Local energies of the spin-(1, ½) XY two-leg ladder

Each cell n ∈ ℤ has spins aₙ and bₙ of lengths 1 and ½ (ħ = 1), and

H = Σₙ [−aˣₙaˣₙ₊₁ − bˣₙbˣₙ₊₁ − 0.25 (aʸₙaʸₙ₊₁ + bʸₙbʸₙ₊₁) − 0.75 aˣₙbˣₙ − 0.1875 aʸₙbʸₙ].

Bound the ground-state energy per cell, e, by Barta's inequality with Jastrow functions.

Bounds are rounded outwards (lower ones down, upper ones and ⟨H⟩ up), but a fraction's decimal after ≈ is rounded to the nearest. Gaps come from the printed bounds.

No off-diagonal element in the z basis is positive. The ground state is then nonnegative, so for any ψ > 0, e is an average of the local energy Hψ/ψ per cell over configurations, and at least its minimum. For spins of length s and z component m, put ψ = φ Π √binomial(2s, s + m). A step from m to m ± 1 then contributes s ∓ m in place of a square root. A pattern lists the sites in the order a₁, b₁, a₂, … and repeats. In patterns, +, 0 and − are m = 1, 0 and −1.

For φ = 1 the local energy is −1.21875 on +↑, −1.40625 on +↓, −1.5625 on 0↑, −1.4375 on +↑+↓, −1.8125 on +↑−↑, −1.84375 on +↑−↓ and −2.03125 on +↓−↑, and a search of all patterns finds nothing lower than −2.03125.

For φ = Πₙ u^((aᶻₙ)²), lowering aᶻₙ and lowering aᶻₙ₊₁ multiplies φ by u^(−2aᶻₙ − 2aᶻₙ₊₁ + 2); lowering aᶻₙ and raising aᶻₙ₊₁, by u^(−2aᶻₙ + 2aᶻₙ₊₁ + 2); lowering bᶻₙ and lowering bᶻₙ₊₁, by 1; lowering bᶻₙ and raising bᶻₙ₊₁, by 1; lowering aᶻₙ and lowering bᶻₙ, by u^(−2aᶻₙ + 1); lowering aᶻₙ and raising bᶻₙ, by u^(−2aᶻₙ + 1) (with the values before the move).

pattern | local energy | at u = 16/15
+↑ | −0.1875 − 0.75u⁻² − 0.28125u⁻¹ | −1.1104
+↓ | −0.1875 − 0.75u⁻² − 0.46875u⁻¹ | −1.2861
0↑ | −0.1875 − 0.375u − u² | −1.7253
+↑+↓ | −0.3125 − 0.75u⁻² − 0.375u⁻¹ | −1.3232
+↓0↑ | −1.3125 − (15/64)u⁻¹ − 0.1875u | −1.7322
+↓−↑ | −0.3125 − 1.25u⁻² − 0.46875u⁻¹ | −1.8506
0↑0↓ | −0.3125 − 0.375u − u² | −1.8503

Each piece of the local energy depends on at most three consecutive spins, so a configuration is a path through overlapping words, and the lowest is a cycle. The table shows a few, including the lowest from a search of them all, the pattern +↓−↑, so e ≥ −1895/1024 ≈ −1.8506.

A matrix-product state of bond dimension 32 gives e ≤ −1.63210. Each row below optimizes one factor for every product of z components of its type and of even degree. Distances count places in the order above. The factors printed above were simplified, so a row of the same type can do better. A gap is the distance to −1.63210 as a fraction of |e| ≈ 1.63210.

products | factors | e ≥ | gap | some lowest patterns | ⟨H⟩ in ψ | time
one site | 1 | −1.8505 | 13% | +↓−↑, 0↑0↓ | −1.620 | 0.01 s
pairs, distance ≤ 1 | 3 | −1.802 | 10% | +↑−↓, +↓−↑, 0↑0↓ | −1.616 | 0.02 s
pairs, distance ≤ 2 | 5 | −1.653 | 1.3% | +↑0↓−↓, +↑+↑−↓−↓, +↓+↓−↑−↑ | −1.63194 | 0.04 s
pairs, distance ≤ 3 | 7 | −1.651 | 1.2% | +↑+↑−↓−↓, +↓+↓−↑−↑, +↓0↑−↑0↓ | −1.63194 | 0.1 s
pairs, distance ≤ 4 | 9 | −1.6386 | 0.40% | +↑, +↑−↓, +↓−↑ | −1.63209 | 0.5 s
degree ≤ 4, distance ≤ 2 | 9 | −1.652 | 1.2% | +↑0↓−↓, +↑−↓0↑, +↑+↓−↓−↑ | −1.63193 | 0.07 s
degree ≤ 4, distance ≤ 3 | 19 | −1.650 | 1.1% | 0↑0↓, +↑0↓−↑, +↓−↑0↓ | −1.63193 | 0.4 s

So local energies and that state give −1.6386 ≤ e ≤ −1.63210. The lower bound comes from the optimized factors of the row “pairs, distance ≤ 4”, by a separate certificate that is not printed. For comparison, locally translation-invariant density matrices on six spins give e ≥ −1.63249 (0.5 s), a gap of 0.00039, which is 17 times narrower than the 0.00650 of local energies. Altogether, with those density matrices, −1.63249 ≤ e ≤ −1.63210.